Delsarte–Yudin bounds for 43 particles on the sphere S² with the double-Gaussian potential exp(−0.6r²) − 0.5 exp(−1.8r²)

N = 43 classical particles lie on the unit sphere in ℝ³, and r is the chord between two. The energy E sums exp(−0.6r²) − 0.5 exp(−1.8r²) over all 903 pairs, and E₀ is its minimum. Particles may coincide.

Bounds, including those on the energy's second difference in N, are rounded outwards (lower ones down, upper ones up). Gaps and the slack on the trial come from the printed bounds.

Write exp(−0.6r²) − 0.5 exp(−1.8r²) as f(t), with t = x·y = 1 − r²/2. The zonal polynomials of S² are P₁ = t, P₂ = (3t² − 1)/2, P₃ = (5t³ − 3t)/2, P₄ = (35t⁴ − 30t² + 3)/8, P₅ = (63t⁵ − 70t³ + 15t)/8, … By the addition theorem, each structure factor S_k = 1 + (2/43) Σ_pairs P_k(t) is a sum of squares. For h = Σ c_k P_k,
E = 924.5 c₀ − 21.5 h(1) + Σ_pairs (f − h) + 21.5 Σ_(k≥1) c_k S_k,
so E₀ ≥ 924.5 c₀ − 21.5 h(1) if h ≤ f and c₁, c₂, … ≥ 0. Numerically f = 0.309 + 0.266 P₁ + 0.0223 P₂ − 0.0462 P₃ − 0.0321 P₄ − 0.0133 P₅ − 0.00427 P₆ + … The negative P₃ term rules out h = f.

Linear programs find h, and interval arithmetic proves h ≤ f. The dual optimum (uncertified) gives a particle w partners at each contact point t, and its first negative S_k shows the least degree worth trying next.
degree | t (w) with w ≥ 0.01 | f(t) | lower bound | next S_k ≤ −0.002 (k ≤ 30) | seconds
1 | −0.337 (32.2), 1 (9.8) | 0.197, 0.5 | 241.9484 | – | 0.02

The best of 300 descents puts the particles on 4 sites, to within r = 0.02: 3 sites holding 11 and 1 site holding 10. Pairs of sites lie at t = −0.351 (×3), −0.315 (×3). Its S_k start 0.0035, 0.059, 24, 11, 0.097, 17. Its verified energy gives 241.9484 ≤ E₀ ≤ 241.9936. Random positions average 279.46, so the correlation energy (the amount that the upper bound saves) is 37.47. Relative to the correlation energy, the gap is 0.12% at degree 1.

A short certificate is exactly
h = 0.273333 + 0.22666 P₁,
with h ≤ f proved on 9 subintervals. It has h(1) = 0.499993 against f(1) = 0.5, so E₀ ≥ 241.9465. Its slack on the trial is 0.0471. From unrounded values, S₁ supplies 36.4% of that. The table shares out the rest, assigning the trial's pairs to the nearest local minimum of f − h.
t | P₁ | f | h | pairs | share of slack
−0.337 | −0.337 | 0.196949 | 0.196949 | 693 | 60.5%
1 | 1 | 0.500000 | 0.499993 | 210 | 3.1%

The same h gives E₀ ≥ 0.1366665N² − 0.2499965N for every N.
N | lower | trial's sites × occupancy | upper
41 | 219.4865 | 1×11 + 3×10 | 219.5375
42 | 230.5798 | 2×11 + 2×10 | 230.6443
43 | 241.9465 | 3×11 + 1×10 | 241.9936
44 | 253.58649 | 4×11 | 253.58948
45 | 265.4998 | 1×12 + 3×11 | 265.5512
With the best bounds for 43, this puts E₀(44) − 2E₀(43) + E₀(42) between 0.17 and 0.34.

Must particles come close? If all pairs have r ≥ r₀, h ≤ f is only needed there, and degree 30 gives E ≥ 241.9833 for r₀ = 0.02 and E ≥ 242.166 for r₀ = 0.05. The last exceeds the upper bound, so every ground state has a pair with r < 0.05.